Entropy of the five-colouring problem on a two-dimensional net with coordination 2, 4 and 5

The infinite net has sites A, B, C and D in each cell (x,y). The bonds are A–A(1,0), A–B, A–B(−1,0), A–D(0,−1), B–B(1,0), B–C, C–C(1,0), C–D and their translates, where a bare letter means cell 0. Each site has one of the colours a, b, c, d, e, and δᵢⱼ is 1 for equal colours and 0 otherwise. The Boltzmann weight has a factor (1 − δᵢⱼ) for each bond. Z sums these weights on a box of N sites with free boundaries. Bound p = lim (ln Z)/N, the entropy per site.

Bounds are rounded outwards (lower ones down, upper ones up). Gaps and percentages come from the printed numbers.

Label sublattices by x mod 3, and give the states a, b, c, d, e independent probabilities (1/2, 1/2, 0, 0, 0) on A₀, B₁ and C₀; (0, 0, 0, 1/2, 1/2) on A₁, B₂ and C₁; (0, 0, 1, 0, 0) on A₂, B₀ and C₂; (0, 0, 1/3, 1/3, 1/3) on D₀; (1/3, 1/3, 1/3, 0, 0) on D₁; (1/4, 1/4, 0, 1/4, 1/4) on D₂, which breaks no exclusion. No state has an entropy above p, so p ≥ 0.6452.

Order the sites by y, then x, then letter, and write the weight as a product of one factor W per site, which depends on that site and on a few earlier ones, its shield. Summing over the last site turns its W into a number R(shield), and so on backwards, so each site multiplies Z by between min R and max R. Moving a positive factor from some sites in one W to their translates in another leaves p unchanged, and can make R more even. Each site is numbered 0, and its shield 1, 2, … is the first k of its list, but always includes those before the semicolon, with which it interacts.
A: B(−1,0), A(−1,0), D(0,−1); D(1,−1), D(2,−1), C(−1,0), D(3,−1), D(4,−1)
B: A, B(−1,0); D(1,−1), C(−1,0), D(2,−1), D(3,−1), D(4,−1), D(5,−1)
C: B, C(−1,0); D(2,−1), D(−1,0), A, D(1,−1), D(3,−1), D(−2,0)
D: C; D(−1,0), D(−2,0), D(−3,0), D(−4,0), B, D(−5,0), D(2,−1)
Shield states are listed up to permuting the colours. States that break an exclusion within the shield cannot occur, and are left out.

With nothing moved, only the sites that interact with site 0 matter.
A: With the exclusion already obeyed on 1–2, W = (1 − δ₀₁)(1 − δ₀₂)(1 − δ₀₃), so R(aba) = R(abb) = 3, R(abc) = 2.
B: With the exclusion already obeyed on 1–2, W = (1 − δ₀₁)(1 − δ₀₂), and R = 3 always.
C: W = (1 − δ₀₁)(1 − δ₀₂), so R(aa) = 4, R(ab) = 3.
D: W = (1 − δ₀₁), and R = 4 always.
Hence 2 × 3 × 3 × 4 ≤ e^(4p) ≤ 3 × 3 × 4 × 4, and 1.069 ≤ p ≤ 1.243.

At k = 4, move factors from 2,3 of A to 0,4 of A; 1,3 of A to 0,3 of B; 1,3 of B to 0,4 of A and 1,2 of C to 0,4 of B.
A: With the exclusion already obeyed on 1–2, W = (1 − δ₀₁)(1 − δ₀₂)(1 − δ₀₃) · (3/2)^(δ₀₄ − δ₁₃ − δ₂₃) · (5/6)^δ₀₄, so R(abac) = R(abbc) = 5/6 + 2×2/3 = 13/6, R(abcd) = 5/4 + 1 = 9/4, and otherwise R = 2.
B: With the exclusion already obeyed on 1–2 and 2–4, W = (1 − δ₀₁)(1 − δ₀₂) · (3/2)^δ₀₃ · (6/5)^δ₁₃ · (4/3)^δ₀₄, so R(abaa) = 3×6/5 = 18/5, R(abac) = R(abcc) = 8/5 + 2×6/5 = 4, R(abba) = 3, R(abbc) = 4/3 + 2 = 10/3, R(abca) = 3/2 + 2 = 7/2, R(abcd) = 3/2 + 4/3 + 1 = 23/6.
C: With the exclusion already obeyed on 2–4, W = (1 − δ₀₁)(1 − δ₀₂) · (3/4)^δ₁₂, and R = 4×3/4 = 3 always.
D: W = (1 − δ₀₁), and R = 4 always.
Hence 2 × 3 × 3 × 4 ≤ e^(4p) ≤ 9/4 × 4 × 3 × 4, and 1.069 ≤ p ≤ 1.171.

At k = 5, move factors from 2,3 of A to 0,4 of A; 1,3 of A to 0,3 of B; 1,3 of B to 0,4 of A; 2,3 of B to 0,5 of B and 1,2 of C to 0,4 of B.
A: With the exclusion already obeyed on 1–2, W = (1 − δ₀₁)(1 − δ₀₂)(1 − δ₀₃) · (3/2)^(δ₀₄ − δ₁₃ − δ₂₃) · (5/6)^δ₀₄, so R(abaca) = R(abacb) = R(abacc) = R(abacd) = R(abbca) = R(abbcb) = R(abbcc) = R(abbcd) = 5/6 + 2×2/3 = 13/6, R(abcda) = R(abcdb) = R(abcdc) = R(abcdd) = R(abcde) = 5/4 + 1 = 9/4, and otherwise R = 2.
B: With the exclusion already obeyed on 1–2 and 2–4, W = (1 − δ₀₁)(1 − δ₀₂) · (3/2)^δ₀₃ · (6/5)^δ₁₃ · (6/7)^(δ₀₅ − δ₂₃) · (4/3)^δ₀₄. The 27 sums run from R(abcac) = 9/7 + 2 = 23/7 to R(abaca) = 8/5 + 2×6/5 = 4.
C: With the exclusion already obeyed on 2–4 and 1–5, W = (1 − δ₀₁)(1 − δ₀₂) · (3/4)^δ₁₂, and R = 4×3/4 = 3 always.
D: W = (1 − δ₀₁), and R = 4 always.
Hence 2 × 23/7 × 3 × 4 ≤ e^(4p) ≤ 9/4 × 4 × 3 × 4, and 1.091 ≤ p ≤ 1.171.

Next, arbitrary moved factors are optimized for each side separately, the lower one by a local search. The upper bound is then the Markov entropy decomposition, which replaces the entropy per site by that of a site given its shield. Gaps are relative to Δ ≈ 1.13, the midpoint of the best bounds.
k | shield states | p ≥ | p ≤ | gap/Δ | time
1 | 7 | 1.069 | 1.243 | 15% | 0.07 s
2 | 8 | 1.069 | 1.243 | 15% | 0.06 s
3 | 16 | 1.069 | 1.243 | 15% | 0.07 s
4 | 42 | 1.073 | 1.158 | 7.5% | 0.1 s
5 | 143 | 1.107 | 1.157 | 4.4% | 0.2 s
6 | 489 | 1.126 | 1.140 | 1.2% | 0.2 s
7 | 2,162 | 1.1316 | 1.1383 | 0.59% | 1 s
8 | 10,001 | 1.1323 | 1.1373 | 0.44% | 11 s

The Bethe approximation, 1.1632, lies 2.3% of Δ above the best upper bound. At k = 6, the upper bound is 1.243 with nothing moved, no better with one-site factors, 1.149 with pairs, 1.143 with triples and 1.140 with four-site factors, as with all factors.